Consistent marginals for the chain of ℤ₂ matter and link spins

Each cell n ∈ ℤ has two spins ½, with Pauli matrices (Xₙ, Yₙ, Zₙ) and (X′ₙ, Y′ₙ, Z′ₙ), and

H = Σₙ [−XₙZ′ₙXₙ₊₁ − 2 Zₙ − X′ₙ − 0.5 Z′ₙ].

Bound the ground-state energy per cell, e, by requiring a cluster's density matrix to look translation invariant.

Gaps and percentages come from the printed, rounded numbers, unless stated otherwise.

On the consecutive sites 1, 1′, 2, 2′ (written 1…2′), sharing each term equally among its copies gives

K = −X₁Z′₁X₂ − Z₁ − Z₂ − (1/2) (X′₁ + X′₂) − (1/4) (Z′₁ + Z′₂),

whose translates add up to H. The lowest of the 16 levels of K is −3.31651. So e ≥ −3.3166 (bounds are verified and rounded outwards). Averaged over translations, the true state has the same reduced density matrix (marginal) on sites 1, 1′ and on 2, 2′, and minimizing ⟨K⟩ under that condition raises the bound to −3.2494. To see what matters, each row below requires one more operator to have the same mean on all its copies in the cluster. Each was picked for its gain and simplicity, from up to 13 tried at that step.

operator | copies' means in the previous optimal density matrix | e ≥ | part of the full gain so far
X′ₙ | 0.81, 0.89 | −3.3125 | 6%
ZₙX′ₙ | 0.91, 0.79 | −3.2494 | 100%

The multipliers of these conditions add terms that cancel between translates. Rounded, they give the certificate

K′ = −X₁Z′₁X₂ − Z₁ − Z₂ − 1.5 X′₁ + 0.5 X′₂ − 0.25 Z′₁ − 0.25 Z′₂ + 0.95 Z₁X′₁ − 0.95 Z₂X′₂.

The lowest of the 16 levels of K′ is −3.2498. So e ≥ −3.2498. The last row's −3.2494 uses the multipliers before rounding, in a separate certificate.

On sites 1…3, equal shares give −3.2603, and equal marginals on 1, 1′, 2 and on 2, 2′, 3 give −3.2270.

operator | copies' means in the previous optimal density matrix | e ≥ | part of the full gain so far | lost if only this row is dropped (from unrounded values)
Zₙ | 0.958, 0.920, 0.958 | −3.2296 | 92% | 89%
XₙY′ₙYₙ₊₁ | 0.167, 0.183 | −3.2294 | 93% | 7%
YₙY′ₙXₙ₊₁ | 0.189, 0.160 | −3.2272 | 99% | 7%

Rounded, the multipliers of these conditions give

K″ = −0.5 X₁Z′₁X₂ − 0.5 X₂Z′₂X₃ − 0.1 Z₁ − 1.8 Z₂ − 0.1 Z₃ − 0.5 X′₁ − 0.5 X′₂ − 0.25 Z′₁ − 0.25 Z′₂ − 0.2 X₁Y′₁Y₂ + 0.2 X₂Y′₂Y₃ + 0.2 Y₁Y′₁X₂ − 0.2 Y₂Y′₂X₃.

The lowest of the 32 levels of K″ is −3.2275. So e ≥ −3.2275. The last row's −3.2272 uses the multipliers before rounding, and the full −3.2270 uses all the conditions, in separate certificates.

Matrix-product states of bond dimension χ give e ≤ −3.22171 (χ = 2) and −3.22173 (χ = 4 to 32). The best product state found has −3.11803, so the correlation energy is about 0.10370. The table's three lower bounds impose no condition, equal means for the terms of H, and equal marginals. The gap from the third to −3.22173 is given relative to the correlation energy.

best cluster tried of each length | states | no condition | terms of H | marginals | gap | time
1, 1′, 2 | 8 | −3.292 | −3.292 | −3.292 | 68% | 0.3 s
1…2′ | 16 | −3.3166 | −3.292 | −3.2494 | 27% | 0.02 s
1…3 | 32 | −3.2603 | −3.2296 | −3.2270 | 5.1% | 0.02 s
1…3′ | 64 | −3.272 | −3.2296 | −3.2247 | 2.9% | 0.05 s
1…4 | 128 | −3.249 | −3.2230 | −3.22245 | 0.69% | 0.3 s
1…4′ | 256 | −3.256 | −3.2230 | −3.22214 | 0.40% | 4 s

Hence −3.22214 ≤ e ≤ −3.22173. The lower bound comes from the marginals on sites 1…4′, by a separate certificate that is not printed. On sites 1…4′, operators outside H close 68% of the gap left at −3.2230.

uncertified mean | optimum on 4 spins | on 8 | trial state
XₙZ′ₙXₙ₊₁ | 0.268 | 0.210 | 0.208
Zₙ | 0.943 | 0.956 | 0.956
X′ₙ | 0.828 | 0.870 | 0.871
Z′ₙ | 0.534 | 0.461 | 0.459
ZₙX′ₙ | 0.822 | 0.867 | 0.868

The optimum has entropy under 0.01 bits on sites 1…2′ but 0.21 on 1, 1′, a drop that no translation-invariant state can have. On 1…4′ the drop is 0.17 bits.

With coefficient g on O = Z′ₙ, equal marginals within sites 1…4 and freshly optimized trial states with χ ≤ 16 give:

g | e ≥ | e ≤ | product state | gap | ⟨O⟩ at the optimum | in the trial state
−0.25 | −3.13218 | −3.13205 | −3.03078 | 0.13% | 0.251 | 0.250
−0.5 | −3.22245 | −3.22173 | −3.11803 | 0.69% | 0.462 | 0.459
−0.75 | −3.3585 | −3.3566 | −3.2500 | 1.8% | 0.617 | 0.612
−1 | −3.5267 | −3.5238 | −3.4142 | 2.6% | 0.723 | 0.718
−1.5 | −3.9219 | −3.9170 | −3.8028 | 4.3% | 0.843 | 0.840